The Neumann gap of a polyomino of 18 squares

· · A B C ·
· D E · F ·
· G H I J K
· L M N O ·
P Q · · R ·

With ∂ψ/∂n = 0 on the boundary of these 18 unit squares, the continuum −∇² has λ₁ = 0. Bound λ₂. Where is its eigenfunction steepest?

Bounds are rounded outwards (lower ones down, upper ones up). Widths come from the printed bounds.

Let m be the mean of ψ on a square. Over adjacent pairs, Σ(m − m′)² ≤ ∫|∇ψ|², and the variance within the squares is at most ∫|∇ψ|²/π². Adding the variances between and within them gives 1/λ₂ ≤ 1/a + 1/π², where a is the gap of the squares' graph Laplacian.

Dropping CF, DG, LM, MN and NO leaves a tree. Join every pair of squares by its path. By Cauchy–Schwarz, 18/a is at most the largest total length of the paths through one link.

link | smaller side | sizes | each side's summed distances to it | total length
HI | FIJKNOR | 7, 11 | 11, 23 | 7×11 + 11×11 + 7×23 = 359
IJ | FJKOR | 5, 13 | 5, 35 | 5×13 + 13×5 + 5×35 = 305
EH | ABCDE | 5, 13 | 7, 29 | 5×13 + 13×7 + 5×29 = 301
GH | GLPQ | 4, 14 | 6, 31 | 4×14 + 14×6 + 4×31 = 264
GL | LPQ | 3, 15 | 3, 45 | 3×15 + 15×3 + 3×45 = 225
AE | ABC | 3, 15 | 3, 43 | 3×15 + 15×3 + 3×43 = 219
LQ | PQ | 2, 16 | 1, 60 | 2×16 + 16×1 + 2×60 = 168
AB | BC | 2, 16 | 1, 58 | 2×16 + 16×1 + 2×58 = 164
JO | OR | 2, 16 | 1, 50 | 2×16 + 16×1 + 2×50 = 148
PQ | P | 1, 17 | 0, 76 | 17 + 76 = 93
BC | C | 1, 17 | 0, 74 | 17 + 74 = 91
OR | R | 1, 17 | 0, 66 | 17 + 66 = 83
FJ | F | 1, 17 | 0, 52 | 17 + 52 = 69
JK | K | 1, 17 | 0, 52 | 17 + 52 = 69
DE | D | 1, 17 | 0, 48 | 17 + 48 = 65
IN | N | 1, 17 | 0, 44 | 17 + 44 = 61
HM | M | 1, 17 | 0, 40 | 17 + 40 = 57

So a ≥ 18/359 and λ₂ ≥ 0.0498. The full Laplacian has the diagonal (2, 2, 2, 2, 3, 2, 3, 4, 3, 4, 1, 3, 3, 3, 3, 1, 2, 1). With 0.211 taken off it, the pivots are 1.79, 1.23, 0.976, 1.79, 1.21, 0.585, 1.89, 1.34, 2.04, −0.163, 6.91, 2.80, 2.94, 2.64, 2.66, 0.789, 0.069, 0.019. Only J's is negative, so a > 0.211 and λ₂ ≥ 0.206. From above, try a bilinear ψ with these corner values:

  ·   ·  −4  −6  −9 −11   ·
  ·   2  −1  −4  −9 −10   ·
  ·   4   3   0  −7 −10 −11
  ·  10   7   1  −5  −9 −11
 24  19  13   2  −6  −8   ·
 23  22  20   ·  −8  −8   ·

Summed from A to R, ∫|∇ψ|² = (76 + 106 + 16 + 82 + 150 + 34 + 178 + 168 + 268 + 88 + 16 + 468 + 532 + 298 + 58 + 76 + 262 + 16)/6 = 482, ∫ψ² = (544 + 1816 + 3430 + 184 + 84 + 2932 + 1384 + 354 + 406 + 2206 + 3790 + 5634 + 1450 + 292 + 1792 + 17458 + 12448 + 2032)/36 = 4853/3 and ∫ψ = 2. Without its mean, ψ gives λ₂ ≤ 0.299. On triangles of diameter h, Crouzeix–Raviart elements with Liu's correction, and conforming linear ones, give these lower and upper bounds:

h | edges | lower | upper | width/upper | time
1 | 122 | 0.237 | 0.300 | 21% | 10 ms
1/2 | 460 | 0.253 | 0.278 | 9.0% | 20 ms
1/4 | 1784 | 0.2600 | 0.2696 | 3.6% | 40 ms
1/8 | 7024 | 0.2628 | 0.2665 | 1.4% | 0.3 s (also bounding λ₃ to λ₆)

As the last mesh also gives λ₃ ≥ 0.411, the level is simple. An accurate trial state spends these percentages of its kinetic energy in each square, uncertified:

 ·  ·  3  3 <1  ·
 ·  3  5  ·  1  ·
 ·  6  6  8  3  1
 · 18 16  9  2  ·
 4 11  ·  ·  1  ·

L, M and Q take 45% of it, on 17% of the area.